A two-dimensional exciton near a dielectric interface

At the distance d = 0.25 begins a medium with 9 times the permittivity, so v = 1/r − 0.8/√(r² + 0.25). In excitonic units the relative motion in the continuum plane has H = −½∇² + V, with V = −v. Enclose E, the lowest level with angular momentum m = 0.

Bounds are rounded outwards (lower ones down, upper ones up), and coefficients so as to raise the parabola. Gaps and percentages come from the printed numbers.

Near 0, v ≈ 1/r − 1.6, and far out v ≈ 0.2/r + 0.1/r³. Since V ≥ −1/r, the Coulomb level with no nodes, n = 1/2, gives E ≥ −1²/(2·0.5²) = −2. V is concave in r², so it lies below the parabola −0.0662 + 0.001028r² that touches at r = 4.7. Its frequency is ω = √0.002056, so E ≤ −0.0662 + ω ≤ −0.0208.

The positive function ψ = (r + 1.5)^(−1.95) exp(−0.8r) has
  Hψ/ψ = V − 0.32 + 1.05/r − 2.21/(r + 1.5) − 2.87625/(r + 1.5)².
Interval arithmetic shows that this exceeds −0.921 everywhere, so by Barta's theorem E does too.
Some values, each from the unrounded v:
r | r·v | V | parabola | Hψ/ψ
0.02 | 0.968 | −48.4 | −0.0662 | 1.08
0.06 | 0.905 | −15.1 | −0.0662 | −0.497
0.2 | 0.703 | −3.51 | −0.0662 | −0.880
0.3 | 0.588 | −1.96 | −0.0661 | −0.897
0.5 | 0.434 | −0.869 | −0.0659 | −0.913
0.6 | 0.385 | −0.642 | −0.0658 | −0.917
0.9 | 0.301 | −0.334 | −0.0654 | −0.908
2 | 0.224 | −0.112 | −0.0621 | −0.773
3 | 0.211 | −0.0703 | −0.0569 | −0.673

Temple's E ≥ ⟨H⟩ − variance/(ρ − ⟨H⟩) needs a floor ρ under all but one level of m = 0. Counting nodes in a staircase below V gives ρ = −0.017. The trial φ = exp(−2r) has Hφ = (−2)exp(−2r) + (V + 1/r)φ, so ⟨H⟩ ≈ 2.0000 − 2.8220 = −0.8220, the first term being kinetic, with variance 0.0925. Subtracting 0.0925/0.805 gives E ≥ −0.94.

Lehmann's and Ritz's bounds from (1 + (α − 2)r)exp(−αr), with a geometric sequence of α chosen afresh in each row. The moments (uncertified) are Ritz's, and the variance is that of the mixture with the highest Temple bound. Gaps are relative to the binding at the best upper bound.
functions | first α | ratio | ⟨r⟩ | ⟨v⟩ | variance | lower | upper | gap/binding | seconds, given the α
1 | 2 | – | 0.500 | 2.82 | 0.092 | −0.94 | −0.82 | 0.14 | 0.1
2 | 2 | 1.2 | 0.597 | 2.37 | 0.0029 | −0.8583 | −0.8554 | 0.0034 | 0.03
3 | 1.7 | 1.2 | 0.609 | 2.38 | 3.5e-4 | −0.85684 | −0.85642 | 4.9e-4 | 0.03
5 | 0.9 | 1.5 | 0.609 | 2.38 | 2.8e-5 | −0.856453 | −0.856428 | 2.9e-5 | 0.05
8 | 0.9 | 1.3 | 0.609 | 2.38 | 1.1e-6 | −0.85643512 | −0.85643430 | 9.6e-7 | 0.06

So −0.85643512 ≤ E ≤ −0.85643430. Half of the variance comes from r < 0.78 with one function, and from r < 0.64 with 8. Relative to the binding energy, the earlier lower bounds fall short of the best upper one by 134% (Coulomb) and 7.5% (Barta).

Some low levels:
m, level | parabola | lower | upper
0, 1 | −0.0208 | −0.85644 | −0.85643
1, 1 | −0.00501 | −0.00920 | −0.00919
0, 2 | −0.00221 | −0.01632 | −0.01631
2, 1 | −0.00221 | −0.00321 | −0.00320
1, 2 | −0.001249 | −0.00327 | −0.00326
0, 3 | −0.000798 | −0.00451 | −0.00450
So 2p lies at least 0.00711 above 2s, with which 1/r makes it degenerate. The first two s levels' upper bounds give binding energies in the ratio 53, against 9 for 1/r.